Pair creation of bosons on an open chain of four sites

The a are boson annihilation operators. Enclose the lowest eigenvalue E₀ of
  (a) H = 6a₁†a₁ + 8a₂†a₂ + 8a₃†a₃ + 6a₄†a₄ + (3a₁a₂ + 3a₂a₃ + 3a₃a₄ + h.c.)
  (b) H = 5a₁†a₁ + 6a₂†a₂ + 7a₃†a₃ + 6a₄†a₄ + (a₁a₂ + 2a₂a₃ + a₃a₄ + h.c.)
  (c) H = 7a₁†a₁ + 6a₂†a₂ + 6a₃†a₃ + 7a₄†a₄ + (a₁a₂ + 2a₂a₃ + a₃a₄ + h.c.)
  (d) H = 9a₁†a₁ + 5a₂†a₂ + 5a₃†a₃ + 9a₄†a₄ + (2a₁a₂ + 3a₂a₃ + 2a₃a₄ + h.c.)

Bounds are rounded outwards (lower ones down, upper ones up). Percentages come from the rounded numbers as printed.

(a) Write |A|² for A†A, and share each pair term between the squares of its two sites:
  |10a₁ + 3a₂†|² = 9 + 100a₁†a₁ + 9a₂†a₂ + (30a₁a₂ + h.c.)
  |3a₁† + 14a₂ + 3a₃†|² = 18 + 9a₁†a₁ + 196a₂†a₂ + 9a₃†a₃ + (42a₁a₂ + 9a₃†a₁ + 42a₂a₃ + h.c.)
  |3a₂† + 14a₃ + 3a₄†|² = 18 + 9a₂†a₂ + 196a₃†a₃ + 9a₄†a₄ + (42a₂a₃ + 9a₄†a₂ + 42a₃a₄ + h.c.)
  |3a₃† + 10a₄|² = 9 + 9a₃†a₃ + 100a₄†a₄ + (30a₃a₄ + h.c.)
Subtracting these from H with weights 1/20, 1/28, 1/28, 1/20 leaves R, where
  140R = −306 + 95a₁†a₁ + 32a₂†a₂ + 32a₃†a₃ + 95a₄†a₄ − (45a₃†a₁ + 45a₄†a₂ + h.c.).
The quadratic part of 140R is (5/19)|19a₁ − 9a₃|² + (203/19)|a₃|² + (5/19)|−9a₂ + 19a₄|² + (203/19)|a₂|², so E₀ ≥ −153/70 ≥ −2.1858.

For an upper bound, take (11 − 2a₁†a₂† − 2a₂†a₃† − 2a₃†a₄†)|0⟩. With amplitudes v₀ and vᵢⱼ, pair couplings g and frequencies ω, the energy is 2v₀Σ gᵢⱼvᵢⱼ + Σ (ωᵢ + ωⱼ)vᵢⱼ² over the squared norm. So ⟨H⟩ = [22·(−18) + 14·4 + 16·4 + 14·4]/133 = −220/133 ≤ −1.6541.

Hence −2.1858 ≤ E₀ ≤ −1.6541, a gap of 32% of the trial energy's depth below the vacuum (at 0). Numerically (uncertified) E₀ ≈ −2.0754, so the upper bound has 79% of the slack.

(b) Take
  |8a₁ + a₂†|² = 1 + 64a₁†a₁ + a₂†a₂ + (8a₁a₂ + h.c.)
  |a₁† + 10a₂ + 2a₃†|² = 5 + a₁†a₁ + 100a₂†a₂ + 4a₃†a₃ + (10a₁a₂ + 2a₃†a₁ + 20a₂a₃ + h.c.)
  |2a₂† + 12a₃ + a₄†|² = 5 + 4a₂†a₂ + 144a₃†a₃ + a₄†a₄ + (24a₂a₃ + 2a₄†a₂ + 12a₃a₄ + h.c.)
  |a₃† + 10a₄|² = 1 + a₃†a₃ + 100a₄†a₄ + (10a₃a₄ + h.c.)
Subtracting these from H with weights 1/16, 1/20, 1/24, 1/20 leaves R, where
  240R = −137 + 228a₁†a₁ + 185a₂†a₂ + 180a₃†a₃ + 230a₄†a₄ − (24a₃†a₁ + 20a₄†a₂ + h.c.).
Its quadratic part is diagonally dominant, hence nonnegative, so E₀ ≥ −137/240 ≥ −0.5709.

For an upper bound, take (13 − a₁†a₂† − 2a₂†a₃† − a₃†a₄†)|0⟩. So ⟨H⟩ = [26·(−6) + 11 + 13·4 + 13]/175 = −16/35 ≤ −0.4571.

Hence −0.5709 ≤ E₀ ≤ −0.4571, a gap of 25% of the trial energy's depth below the vacuum (at 0). Numerically E₀ ≈ −0.4937, so the lower bound has 68% of the slack.

(c) Take
  |12a₁ + a₂†|² = 1 + 144a₁†a₁ + a₂†a₂ + (12a₁a₂ + h.c.)
  |a₁† + 10a₂ + 2a₃†|² = 5 + a₁†a₁ + 100a₂†a₂ + 4a₃†a₃ + (10a₁a₂ + 2a₃†a₁ + 20a₂a₃ + h.c.)
  |2a₂† + 10a₃ + a₄†|² = 5 + 4a₂†a₂ + 100a₃†a₃ + a₄†a₄ + (20a₂a₃ + 2a₄†a₂ + 10a₃a₄ + h.c.)
  |a₃† + 12a₄|² = 1 + a₃†a₃ + 144a₄†a₄ + (12a₃a₄ + h.c.)
Subtracting these from H with weights 1/24, 1/20, 1/20, 1/24 leaves R, where
  120R = −70 + 114a₁†a₁ + 91a₂†a₂ + 91a₃†a₃ + 114a₄†a₄ − (12a₃†a₁ + 12a₄†a₂ + h.c.).
Its quadratic part is diagonally dominant, hence nonnegative, so E₀ ≥ −7/12 ≥ −0.5834.

For an upper bound, take (12 − a₁†a₂† − 2a₂†a₃† − a₃†a₄†)|0⟩. So ⟨H⟩ = [24·(−6) + 13 + 12·4 + 13]/150 = −7/15 ≤ −0.4666.

Hence −0.5834 ≤ E₀ ≤ −0.4666, a gap of 25% of the trial energy's depth below the vacuum (at 0). Numerically E₀ ≈ −0.5071, so the lower bound has 65% of the slack.

(d) Take
  |16a₁ + 3a₂†|² = 9 + 256a₁†a₁ + 9a₂†a₂ + (48a₁a₂ + h.c.)
  |a₁† + 8a₂ + 3a₃†|² = 10 + a₁†a₁ + 64a₂†a₂ + 9a₃†a₃ + (8a₁a₂ + 3a₃†a₁ + 24a₂a₃ + h.c.)
  |3a₂† + 8a₃ + a₄†|² = 10 + 9a₂†a₂ + 64a₃†a₃ + a₄†a₄ + (24a₂a₃ + 3a₄†a₂ + 8a₃a₄ + h.c.)
  |3a₃† + 16a₄|² = 9 + 9a₃†a₃ + 256a₄†a₄ + (48a₃a₄ + h.c.)
Subtracting these from H with weights 1/32, 1/16, 1/16, 1/32 leaves R, where
  32R = −58 + 30a₁†a₁ + 5a₂†a₂ + 5a₃†a₃ + 30a₄†a₄ − (6a₃†a₁ + 6a₄†a₂ + h.c.).
The quadratic part of 32R is (6/5)|5a₁ − a₃|² + (19/5)|a₃|² + (1/5)|5a₂ − 6a₄|² + (114/5)|a₄|², so E₀ ≥ −29/16 = −1.8125.

For an upper bound, take (8 − a₁†a₂† − 2a₂†a₃† − a₃†a₄†)|0⟩. So ⟨H⟩ = [16·(−10) + 14 + 10·4 + 14]/70 = −46/35 ≤ −1.3142.

Hence −1.8125 ≤ E₀ ≤ −1.3142, a gap of 38% of the trial energy's depth below the vacuum (at 0). Numerically E₀ ≈ −1.7236, so the upper bound has 82% of the slack.